Forces and potentials from energy bounds for ¹A₁ and ³B₂ in two electrons on charges 1/2, 3/2 and 1/2 (isosceles triangle with apex angle 120°, R = 1.5 bohr)

Two electrons move in the continuum around fixed point charges: X(1) and X(3) are each a distance R from X(2), at an angle of 120°, where R = 1.5. In atomic units Ĥ = h₁ + h₂ + 1/r₁₂, with h = −∇²/2 − (1/2)/r_X(1) − (3/2)/r_X(2) − (1/2)/r_X(3). Energies omit the Coulomb energy among the centres, 2·(3/4)/1.5 + (1/4)/2.598 ≈ 1.096. The point group is C2v, with X(1) at (0, 1.30, −0.45), X(2) at (0, 0, 0.30) and X(3) at (0, −1.30, −0.45). In each of the sectors ¹A₁ (totally symmetric) and ³B₂ (transforming like y), the levels are E₀ ≤ E₁ ≤ …, with each multiplet counted once. What does an enclosure of E₀ prove about the exact state?

Bounds are rounded outwards (lower ones and ρ down, upper ones up), and the factor 2λ + 2c − s is rounded up. Relative widths come from the printed numbers.

Certified lower bounds on the levels of h include −1.7873 (1a₁), −0.8096 (1b₂), −0.7282 (2a₁), −0.5923 (3a₁), −0.3571 (2b₂) and −0.3449 (3b₂). Their sums bound the levels of Ĥ, as the repulsion is positive. Bazley's projection, 1/r₁₂ ≥ (Q r₁₂ Q)⁻¹ with Q spanned by the pairs of 43 orbitals, restores part of it:

sector | some low configurations without repulsion | Bazley's E₀ ≥ | Bazley's E₁ ≥
¹A₁ | (1a₁)² −3.5746, 1a₁ 2a₁ −2.5155, 1a₁ 3a₁ −2.3796 | −2.7647 | −2.0640
³B₂ | 1a₁ 1b₂ −2.5969, 1a₁ 2b₂ −2.1444, 1a₁ 3b₂ −2.1322 | −2.1678 | −1.9433

A normalized ψ of K correlated Gaussians has λ = ⟨Ĥ⟩ and r = (Ĥ − λ)ψ. Even with half its kinetic energy, h is certified to stay above −3. So with T the electrons' kinetic energy and any s > 0, Ĥ + c ≥ (T + s)/2 for c = 6 + s/2. Given ρ ≤ E₁ and μ ≥ ⟨r|(Ĥ + c)⁻¹|r⟩, the weighted Temple inequality bounds λ − E₀ by ε = μ(ρ + c)/(ρ − λ). Where Bazley's bound on E₀ is closer, ε is the distance to that. The part χ of ψ orthogonal to the exact state lies above ρ and has ⟨χ|Ĥ − E₀|χ⟩ ≤ ε, so ‖χ‖² ≤ b = ε/(ρ − λ) and ⟨χ|T|χ⟩ ≤ τ = 2ε + (2λ + 2c − s)b. By hydrogen's inequality ⟨χ|1/r|χ⟩ ≤ ‖χ‖‖∇χ‖, its 1/r₁₂ is at most √(bτ), and its Σ1/r over both electrons twice that. For an operator A ≥ 0, √⟨A⟩ obeys the triangle inequality, so the exact mean lies between the two values (√⟨ψ|A|ψ⟩ ± √⟨χ|A|χ⟩)², once the larger is divided by 1 − b. Each step is rounded outwards, with μ covering the rounding of λ, and each ± has one more unit in its last digit for the rounding of the root before it.

¹A₁ has ρ = −2.064, s = 2 and c = 7. Some smaller bases give:

K | λ | μ | ε | b | τ | √(T in ψ) ± √τ | exact T
32 | −2.73380 | 0.000263 | 0.00194 | 0.00290 | 0.0229 | 1.310 ± 0.153 | [1.33, 2.15]
64 | −2.733901 | 2.15×10⁻⁵ | 0.000159 | 0.000238 | 0.00188 | 1.3097 ± 0.0435 | [1.60, 1.84]
128 | −2.7339088 | 2.19×10⁻⁶ | 0.0000162 | 2.42×10⁻⁵ | 0.000191 | 1.3097 ± 0.0140 | [1.678, 1.753]

At K = 256 (65 s), λ = −2.73390952 and μ = 3.59×10⁻⁷. Rounding up, ε = 0.00000265, b = 0.00000265/0.66990952 = 3.96×10⁻⁶, τ = 2·0.00000265 + 6.54·3.96×10⁻⁶ = 3.12×10⁻⁵ and √(bτ) = 1.12×10⁻⁵.

A | mean in ψ | its root ± √(bound in χ) | exact mean | relative width
T | 1.715334 | 1.30971 ± 0.00560 | [1.700, 1.731] | 1.8%
1/r₁₂ | 0.721753 | 0.84956 ± 0.00336 | [0.716, 0.728] | 1.7%
Σ1/r_X(1) | 1.333828 | 1.15491 ± 0.00475 | [1.322, 1.345] | 1.7%
Σ1/r_X(2) | 2.558113 | 1.59941 ± 0.00475 | [2.542, 2.574] | 1.3%

³B₂ has ρ = −1.944, s = 2 and c = 7. Some smaller bases give:

K | λ | μ | ε | b | τ | √(T in ψ) ± √τ | exact T
32 | −2.16397 | 0.000400 | 0.00383 | 0.0175 | 0.143 | 1.250 ± 0.380 | [0.7, 2.8]
64 | −2.164125 | 3.83×10⁻⁵ | 0.000880 | 0.00400 | 0.0325 | 1.250 ± 0.182 | [1.14, 2.06]
128 | −2.164139 | 6.08×10⁻⁶ | 0.000140 | 0.000636 | 0.00517 | 1.2503 ± 0.0721 | [1.38, 1.75]

At K = 256 (78 s), λ = −2.1641417 and μ = 1.04×10⁻⁶. Rounding up, ε = 0.0000239, b = 0.0000239/0.2201417 = 0.000109, τ = 2·0.0000239 + 7.68·0.000109 = 0.000885 and √(bτ) = 0.000311.

A | mean in ψ | its root ± √(bound in χ) | exact mean | relative width
T | 1.56332 | 1.2503 ± 0.0299 | [1.48, 1.64] | 10%
1/r₁₂ | 0.38992 | 0.6244 ± 0.0178 | [0.367, 0.413] | 12%
Σ1/r_X(1) | 1.22460 | 1.1066 ± 0.0251 | [1.16, 1.29] | 11%
Σ1/r_X(2) | 1.92852 | 1.3887 ± 0.0251 | [1.85, 2.00] | 7.8%

The total energy E is E₀ ∈ [λ − ε, λ] plus the centres' own [1.0962, 1.0963]. The virial theorem gives the force on a uniform stretch, −R dE/dR = E + ⟨T⟩:

state | E | E + ⟨T⟩ | dE/dR | the frame tends to
¹A₁ | [−1.6378, −1.6376] | [0.0622, 0.0934] | [−0.063, −0.041] | expand
³B₂ | [−1.0680, −1.0678] | [0.4120, 0.5722] | [−0.39, −0.27] | expand

The exact means are ordered as follows.
T: ³B₂ < ¹A₁
1/r₁₂: ³B₂ < ¹A₁
Σ1/r_X(1): ³B₂ < ¹A₁
Σ1/r_X(2): ³B₂ < ¹A₁